Slowest relaxation of exchange of quanta between equally spaced levels

N particles react by
A + C ⇌ 2B, k = 2 forward, 2 back
A + D ⇌ B + C, k = 3 forward, 3 back
A + E ⇌ B + D, k = 1 forward, 1 back
A + E ⇌ 2C, k = 2 forward, 2 back
A + F ⇌ B + E, k = 2 forward, 2 back
A + F ⇌ C + D, k = 1 forward, 1 back
B + D ⇌ 2C, k = 2 forward, 2 back
B + E ⇌ C + D, k = 2 forward, 2 back
B + F ⇌ C + E, k = 2 forward, 2 back
B + F ⇌ 2D, k = 3 forward, 3 back
C + E ⇌ 2D, k = 3 forward, 3 back
C + F ⇌ D + E, k = 3 forward, 3 back
D + F ⇌ 2E, k = 2 forward, 2 back
at rates k·nn′/N, or k·n(n − 1)/N for like reactants. Bound the master equation's least nonzero decay rate Δ, over all compositions, as N → ∞.

All bounds are rounded outwards (lower ones down, upper ones up). The percentage width comes from the printed bounds.

Write dp/dt = −Hp/N. Detailed balance holds at A:B:C:D:E:F = 1:1:1:1:1:1, so H is similar to a sum of positive terms hᵢⱼ, one for each pair of particles. It conserves n(B) + 2n(C) + 3n(D) + 4n(E) + 5n(F). Two particles: H = [[2,−4], [−2,4]] on AC,BB; H = [[3,−3], [−3,3]] on AD,BC; H = [[3,−1,−4], [−1,3,−4], [−2,−2,8]] on AE,BD,CC; H = [[3,−2,−1], [−2,4,−2], [−1,−2,3]] on AF,BE,CD; H = [[5,−2,−6], [−2,5,−6], [−3,−3,12]] on BF,CE,DD; H = [[3,−3], [−3,3]] on CF,DE; H = [[2,−4], [−2,4]] on DF,EE; and H = 0 on any other pair. So a pair term has norm 15.

Upper bounds. The fractions obey a′ = −2ac − 3ad − 3ae − 3af + 2b² + 3bc + bd + 2be + 2c² + cd, b′ = 4ac + 3ad + ae + 2af − 4b² − 3bc − 3bd − 4be − 5bf + 2c² + 2cd + 2ce + 3d², c′ = −2ac + 3ad + 4ae + af + 2b² − 3bc + 4bd + 2be + 2bf − 8c² − 3cd − 5ce − 3cf + 3d² + 3de, d′ = −3ad + ae + af + 3bc − 3bd + 2be + 6bf + 2c² − 3cd + 6ce + 3cf − 12d² − 3de − 2df + 2e², e′ = −3ae + 2af + bd − 4be + 2bf + 2c² + 2cd − 5ce + 3cf + 3d² − 3de + 4df − 4e², f′ = −3af + 2be − 5bf + cd + 2ce − 3cf + 3d² + 3de − 2df + 2e². Near an equilibrium, linear observables are eigenfunctions up to an error of order 1/√N, so each nonzero eigenvalue x of the linearized dynamics is at least Δ. Among the species present, its matrix is minus the Jacobian. For absent species it is instead minus the rate matrix of one such particle in that background, which counts as lost when a reaction leaves two of them. A search for equilibria with low x gave these examples. By composition A:B:C:D:E:F,
1:0:0:0:0:0 has [[0,0,0,0,0,0], [0,0,0,0,0,0], [0,0,2,0,0,0], [0,0,0,3,0,0], [0,0,0,0,3,0], [0,0,0,0,0,3]], x²(x − 2)(x − 3)³ = 0, so Δ ≤ 2.
0:0:0:0:0:1 has [[3,0,0,0,0,0], [0,5,0,0,0,0], [0,0,3,0,0,0], [0,0,0,2,0,0], [0,0,0,0,0,0], [0,0,0,0,0,0]], x²(x − 2)(x − 3)²(x − 5) = 0, so Δ ≤ 2.
1024:256:64:16:4:1 has [[191,−1240,1008,2752,2560,3072], [−310,2309,−3624,−2528,−128,−768], [63,−906,3911,−4012,−4336,−1344], [43,−158,−1003,4430,−1888,−2720], [10,−2,−271,−472,4496,−2816], [3,−3,−21,−170,−704,4576]]/1365, so Δ ≤ 2.082.
1:1:1:1:1:1 has [[11,−10,−6,1,1,3], [−10,23,−9,−8,1,3], [−6,−9,32,−13,−4,0], [1,−8,−13,38,−10,−8], [1,1,−4,−10,23,−11], [3,3,0,−8,−11,13]]/6, x²(72x⁴ − 1680x³ + 14240x² − 51956x + 68775) = 0, so Δ ≤ 3.597.
1:2:4:8:16:32 has [[176,−60,−28,−3,−1,3], [−120,276,−62,−53,−1,8], [−112,−124,272,−95,−12,7], [−24,−212,−190,325,−69,−9], [−16,−8,−48,−138,183,−50], [96,128,56,−36,−100,41]]/63, so Δ ≤ 2.946.

Lower bounds. H² sums products of pair terms that coincide (≥ 0), share one particle (T) or are disjoint (R ≥ 0). If T + tR ≥ κH for n particles and some fixed t, averaging over the n-subsets of N particles gives T + tR(n − 3)/(N − 3) ≥ κH(N − 2)/(n − 2). For large N the left side is at most H², so Δ ≥ κ/(n − 2). For n = 3, κ is the least generalized eigenvalue away from the zero mode. On the worst classes of connected states on which H acts, leaving out repeated spectra:
AAC,ABB: H = [[4,−4], [−4,4]], T = [[8,−8], [−8,8]], κ = 2
AAD,ABC,BBB: H = [[6,−3,0], [−6,5,−12], [0,−2,12]], T = [[18,−15,36], [−30,37,−132], [12,−22,96]], (κ − 2)(κ − 9) = 0, κ = 2
AAE,ABD,ACC,BBC: H = [[6,−1,−4,0], [−2,6,−4,−6], [−4,−2,12,−4], [0,−3,−4,10]], T = [[18,−6,−28,22], [−12,28,0,−44], [−28,0,80,−52], [22,−22,−52,74]], 29κ³ − 424κ² + 1628κ − 1576 = 0, κ = 1.482
AAF,ABE,ACD,BBD,BCC: H = [[6,−2,−1,0,0], [−4,7,−2,−2,−4], [−2,−2,8,−4,−6], [0,−1,−2,10,−4], [0,−2,−3,−4,14]], T = [[18,−12,−8,8,14], [−24,29,2,−14,−24], [−16,2,52,−20,−72], [8,−7,−10,66,−40], [14,−12,−36,−40,122]], 211κ⁴ − 4483κ³ + 31774κ² − 85176κ + 67608 = 0, κ = 1.359
ABF,ACE,ADD,BBE,BCD,CCC: H = [[8,−2,−6,−4,−1,0], [−2,10,−6,−4,−1,−12], [−3,−3,18,0,−3,0], [−2,−2,0,12,−2,0], [−1,−1,−6,−4,9,−12], [0,−2,0,0,−2,24]], T = [[34,−7,−48,−44,13,36], [−7,78,−60,−52,31,−276], [−24,−30,162,36,−57,72], [−22,−26,36,96,−26,48], [13,31,−114,−52,83,−264], [6,−46,24,16,−44,384]], 33κ⁵ − 1354κ⁴ + 19787κ³ − 128563κ² + 369152κ − 369876 = 0, κ = 2.182
AFF,BEF,CDF,CEE,DDE: H = [[6,−2,−1,0,0], [−4,9,−2,−4,−6], [−2,−2,8,−4,−6], [0,−2,−2,14,−6], [0,−3,−3,−6,18]], T = [[18,−16,−8,12,18], [−32,48,8,−44,−36], [−16,8,52,−20,−84], [12,−22,−10,130,−78], [18,−18,−42,−78,180]], 93κ⁴ − 2327κ³ + 19012κ² − 55552κ + 44336 = 0, κ = 1.266
So Δ ≥ 1.26.
For n = 4, t = 1, κ is the least generalized eigenvalue away from the zero mode. On the worst classes of connected states on which H acts, leaving out repeated spectra:
AAAC,AABB: H = [[6,−4], [−6,4]], T + R = [[24,−16], [−24,16]], κ = 4
AAAE,AABD,AACC,ABBC,BBBB: H = [[9,−1,−4,0,0], [−3,9,−4,−6,0], [−6,−2,16,−4,0], [0,−6,−8,12,−24], [0,0,0,−2,24]], T + R = [[54,−12,−56,22,0], [−36,74,0,−74,144], [−84,0,192,−76,96], [66,−74,−152,188,−720], [0,12,16,−60,480]], 19κ⁴ − 854κ³ + 12522κ² − 70068κ + 122800 = 0, κ = 3.261
AAAF,AABE,AACD,ABBD,ABCC,BBBC: H = [[9,−2,−1,0,0,0], [−6,10,−2,−2,−4,0], [−3,−2,13,−4,−6,0], [0,−2,−4,13,−4,−9], [0,−4,−6,−4,18,−12], [0,0,0,−3,−4,21]], T + R = [[54,−24,−16,8,14,0], [−72,76,4,−26,−52,66], [−48,4,154,−52,−126,108], [24,−26,−52,154,−16,−204], [42,−52,−126,−16,300,−360], [0,22,36,−68,−120,390]], κ = 2.929
AFFF,BEFF,CDFF,CEEF,DDEF,DEEE: H = [[9,−2,−1,0,0,0], [−6,14,−2,−4,−6,0], [−3,−2,13,−4,−6,0], [0,−4,−4,17,−6,−9], [0,−6,−6,−6,22,−12], [0,0,0,−3,−4,21]], T + R = [[54,−32,−16,12,18,0], [−96,146,16,−76,−90,108], [−48,16,154,−52,−138,108], [36,−76,−52,248,−60,−216], [54,−90,−138,−60,400,−390], [0,36,36,−72,−130,390]], κ = 3.221
So Δ ≥ 1.46.

Lower bounds on Δ as n grows. Knabe's version uses only the n-particle gap ε and the pair term's norm, and the other columns are κ/(n − 2):
n | largest matrix | gap ε of H ≥ | Knabe (ε − 15)/(n − 2) | t = 0 | t = 1 | t = 100 | seconds
3 | 6 | 5.754 | none | 1.26 | 1.26 | 1.26 | 0.1
4 | 12 | 7.591 | none | 1.46 | 1.46 | 1.46 | 0.2
5 | 20 | 9.506 | none | 1.53 | 1.54 | 1.55 | 0.2
7 | 49 | 13.49 | none | 1.63 | 1.66 | 1.69 | 0.4
10 | 141 | 19.69 | 0.586 | 1.71 | 1.77 | 1.81 | 2

So 1.81 ≤ Δ ≤ 2, a width of 9.5% of the upper bound. A worst state (uncertified) at n = 10, t = 100 has mean composition 77:14:1:1:4:3%, against 100:0:0:0:0:0% for the nearest tied best equilibrium above.